Random pinning in a harmonic four-dimensional hypercubic lattice: the zero-point energy

Atoms of mass 1 on the infinite four-dimensional hypercubic lattice have one displacement x each. A site has 8 neighbours. A bond costs ½K(x_i − x_j)², with K = 1, and each site has a tether x². Independently, with probability 1/2, each tether has its stiffness multiplied by 9.
Bound the quantum ground-state energy per atom, e, with ħ = 1.

Bounds and ranges, including those in percent, are rounded outwards (lower ends down, upper ends up). Gaps and other percentages come from the printed bounds.

Let ξ = 1 or 9 be the factor on a tether's stiffness, so that ξ_k = ⟨ξᵏ⟩ = 5, 41, 365, 3281. With D the force-constant matrix in mass-weighted coordinates, e = ½ tr √D per atom. This is 1.564061 to 1.564067 if every ξ = 1, and 2.545700 to 2.545701 if every ξ = 9. It is jointly concave in the ξ's and, as a trace norm, jointly convex in their square roots. By Jensen's inequality, the uniform crystal with ξ = 5 gives e ≤ 2.115, and that with ξ = 4 = ⟨√ξ⟩² gives e ≥ 1.991. Raising one ξ lowers D^(−1/2), and with it the slope of e in any other, so e is also concave in the probability. Two pure domains thus give e ≥ 1/2 × 1.564061 + 1/2 × 2.545700 ≥ 2.054.

At most μ₀ = 1 mode per atom can have ω > 0. The moments μ_k = tr Dᵏ per atom are sums over closed walks on the atoms. Staying has the weight (8 + 2ξ)/m, and stepping along a bond −K/m. Using one tether j times brings a factor ξ_j:
μ₁ = 8 + 2ξ₁ = 18
μ₂ = 72 + 32ξ₁ + 4ξ₂ = 396
μ₃ = 704 + 432ξ₁ + 96ξ₂ + 8ξ₃ = 9720
μ₄ = 7336 + 5632ξ₁ + 1664ξ₂ + 64ξ₁² + 256ξ₃ + 16ξ₄ = 251256

Now 2e sums ω over the modes, and μ_k sums ω²ᵏ. By Hölder's inequality, e ≤ ½√(μ₀μ₁) ≤ 2.1214 and e ≥ ½√(μ₁³/μ₂) ≥ 1.9188. Polynomials that are nonnegative for ω ≥ 0 and have no odd power beyond ω, summed over the modes, do better:
(ω − 3)²(ω − 5)²(ω² + 16ω + 79) = ω⁶ − 83ω⁴ + 3811ω² − 15360ω + 17775 ≥ 0, so 30720e ≤ 17775μ₀ + 3811μ₁ − 83μ₂ + μ₃, or e ≤ 2.0582.
ω(ω − 3)²(ω − 5)²(79ω³ + 1264ω² + 7201ω + 15360) = 79ω⁸ − 5597ω⁶ + 145549ω⁴ − 2066175ω² + 3456000ω ≥ 0, so 6912000e ≥ 2066175μ₁ − 145549μ₂ + 5597μ₃ − 79μ₄, or e ≥ 2.0409.

Such polynomials with n double roots need the moments up to μ_2n, and the best roots are Gauss nodes. The moments are exact, from an expansion in the fluctuations of ξ with the listed number of terms.
n | μ_2n/μ_(2n−1) | terms | e ≥ | e ≤ | gap/upper bound | seconds from n − 1 to n
2 | 25.8 | 58 | 2.0479 | 2.0578 | 0.48% | 0.003
3 | 26.8 | 282 | 2.05478 | 2.05656 | 0.087% | 0.006
4 | 27.2 | 1314 | 2.056170 | 2.056359 | 0.0092% | 0.02
5 | 27.5 | 6050 | 2.056305 | 2.056347 | 0.0020% | 0.05
6 | 27.8 | 27590 | 2.056338 | 2.056345 | 0.00034% | 0.3
In all, 2.056338 ≤ e ≤ 2.056345.

The random mixture lies 0.070% to 0.072% above two pure domains. At other probabilities, with n = 8:
probability | μ₁ | μ₂ | e ≥ | e ≤ | excess over domains
0.1 | 11.6 | 165.6 | 1.662781 | 1.662784 | 0.033% to 0.034%
0.25 | 14 | 252 | 1.810603 | 1.810605 | 0.062% to 0.063%
0.75 | 22 | 540 | 2.301358 | 2.301359 | 0.046% to 0.047%
0.9 | 24.4 | 626.4 | 2.448041 | 2.448042 | 0.020% to 0.021%